Pairing of 5 active spin-½ fermions in momentum shells of a periodic square: quasi-spin bounds

Above three frozen levels, the model keeps three levels at ε = 0, 1, 4 (in model units), with room for 4, 8, 4 time-reversed pairs. Of the 5 spin-½ fermions, one in level 1 stays unpaired (seniority 1), and its fixed energy 0 is left out. With p_j pairs in level j, and S₊ = Σ S_j₊ creating a pair in any state,
H = 2 p₂ + 8 p₃ − G S₊S₋, G = 0.8.
Bound the lowest energy E in this sector.

Bounds are rounded outwards (lower ones down, upper ones up), and the terms that go into them to the safe side. Gaps come from the printed numbers, unless stated otherwise.

Blocking leaves Ω = 3, 8, 4 places for 2 pairs. The levels are quasi-spins 3/2, 4, 2, with S_j₊S_j₋ = p_j(Ω_j − p_j + 1). The Fermi sea p = (2, 0, 0) gives E ≤ 0 − 0.8·(2·2) = −3.2. The total quasi-spin is ≤ 15/2, so its Casimir gives S₊S₋ ≤ 2·14 = 28 and E ≥ 0 − 0.8·28 = −22.4. The state φ that attains 28 fills each level to 2/15, and has energy (2/15)·48 − 22.4 ≤ −16.00.

Cooper pairs as bosons. Since p_j ≥ S_j₊S_j₋/Ω_j, Cauchy–Schwarz shows that each pair has at least the energy z, for any z < 0 with G Σ Ω_j/(2ε_j − z) ≤ 1. At z = −9.408 that sum is 0.8·(3/9.408 + 8/11.408 + 4/17.408) < 1, so E ≥ 2·(−9.408) ≥ −18.82.

Schur complement. The state φ draws 2 of 15 places without replacement, so its energy variance is (2·13/14)·[288/15 − (48/15)²] ≤ 16.64. Orthogonal to φ the quasi-spin is ≤ 13/2, so S₊S₋ ≤ 1·13 and H ≥ 0 − 0.8·13 = −10.4. The lower root of (−16 − E)(−10.4 − E) = 16.64 gives E ≥ −18.15.

Two-level pieces. Write H as a sum of two pieces, each with one step of the spectrum and a share of G, so that E is at least the sum of their minima. With q pairs above level k, a piece is tridiagonal in q, for two quasi-spins that Perron–Frobenius makes maximal.
k | piece | quasi-spins | q | lowest ≥
1 | 2 q − 0.28 S₊S₋ | 3/2, 6 | 0 to 2 | −4.996
2 | 6 q − 0.52 S₊S₋ | 11/2, 2 | 0 to 2 | −12.576
Piece 1 has diagonal (−1.12, −2.2, −2.16) and off-diagonal −0.28·(√48, √66). Shifted by 4.996, its pivots are 3.88, 1.83, 0.00087 > 0.
Piece 2 has diagonal (−10.4, −1.8, 8.88) and off-diagonal −0.52·(√80, √66). Shifted by 12.576, its pivots are 2.18, 0.835, 0.079 > 0.
Summing both, E ≥ −17.572.

Barta. No off-diagonal element of H is positive, so E is at least the least local energy Hψ/ψ of any ψ > 0. With the amplitude Π x_j^p_j on each placement of the 2 pairs, Hψ/ψ = Σ 2ε_j p_j − G[2 + (Σ p_j/x_j)(Σ (Ω_j − p_j) x_j)]. For x = 1, 0.8247, 0.5404, the five lowest of the 6 fillings p and the highest are
(0, 0, 2): 16 − 0.8·(2 + 3.701·10.6784) ≥ −17.217
(2, 0, 0): 0 − 0.8·(2 + 2·9.7592) ≥ −17.215
(0, 2, 0): 4 − 0.8·(2 + 2.4252·10.1098) ≥ −17.215
(1, 1, 0): 2 − 0.8·(2 + 2.2126·9.9345) ≥ −17.185
(0, 1, 1): 10 − 0.8·(2 + 3.0631·10.3941) ≥ −17.071
(1, 0, 1): 8 − 0.8·(2 + 2.8505·10.2188) ≥ −16.903
So E ≥ −17.217.

The projected BCS state (S₁₊ + 0.83 S₂₊ + 0.54 S₃₊)²|blocked⟩/2! has a squared norm of about 43.3, the t² coefficient of (1 + t)³ (1 + 0.6889 t)⁸ (1 + 0.2916 t)⁴. It has ⟨p⟩ ≈ 0.602, 1.15, 0.253 and, from unrounded values, Σ 2ε_j⟨p_j⟩ ≤ 4.31488 and ⟨S₊S₋⟩ ≥ 26.83863, so E ≤ 4.31488 − 0.8·26.83863 ≤ −17.1560. Barta's least and greatest local energies Hψ/ψ for a converged ψ > 0 (6 components, 10 ms) give −17.1563 ≤ E ≤ −17.1562, with ⟨p⟩ ≈ 0.605, 1.14, 0.251. That upper bound is a gain of 13.9562 on the sea, of which this projected state misses 0.0014%.

The column G = 0.8 gives the gap from each lower bound above to −17.1562, as a share of that gain. The other two use their own gains, and retuned, unrounded bounds.
method | G = 0.2 | G = 0.8 | G = 3.2 | time
Casimir | 239% | 38% | 8.6% | <1 ms
bosons | 36% | 12% | 6.6% | 40 ms
Schur | 219% | 7.1% | 0.091% | <1 ms
two-level pieces | 41% | 3.0% | 0.16% | 8 ms
Barta | 8.1% | 0.44% | 0.032% | 10 ms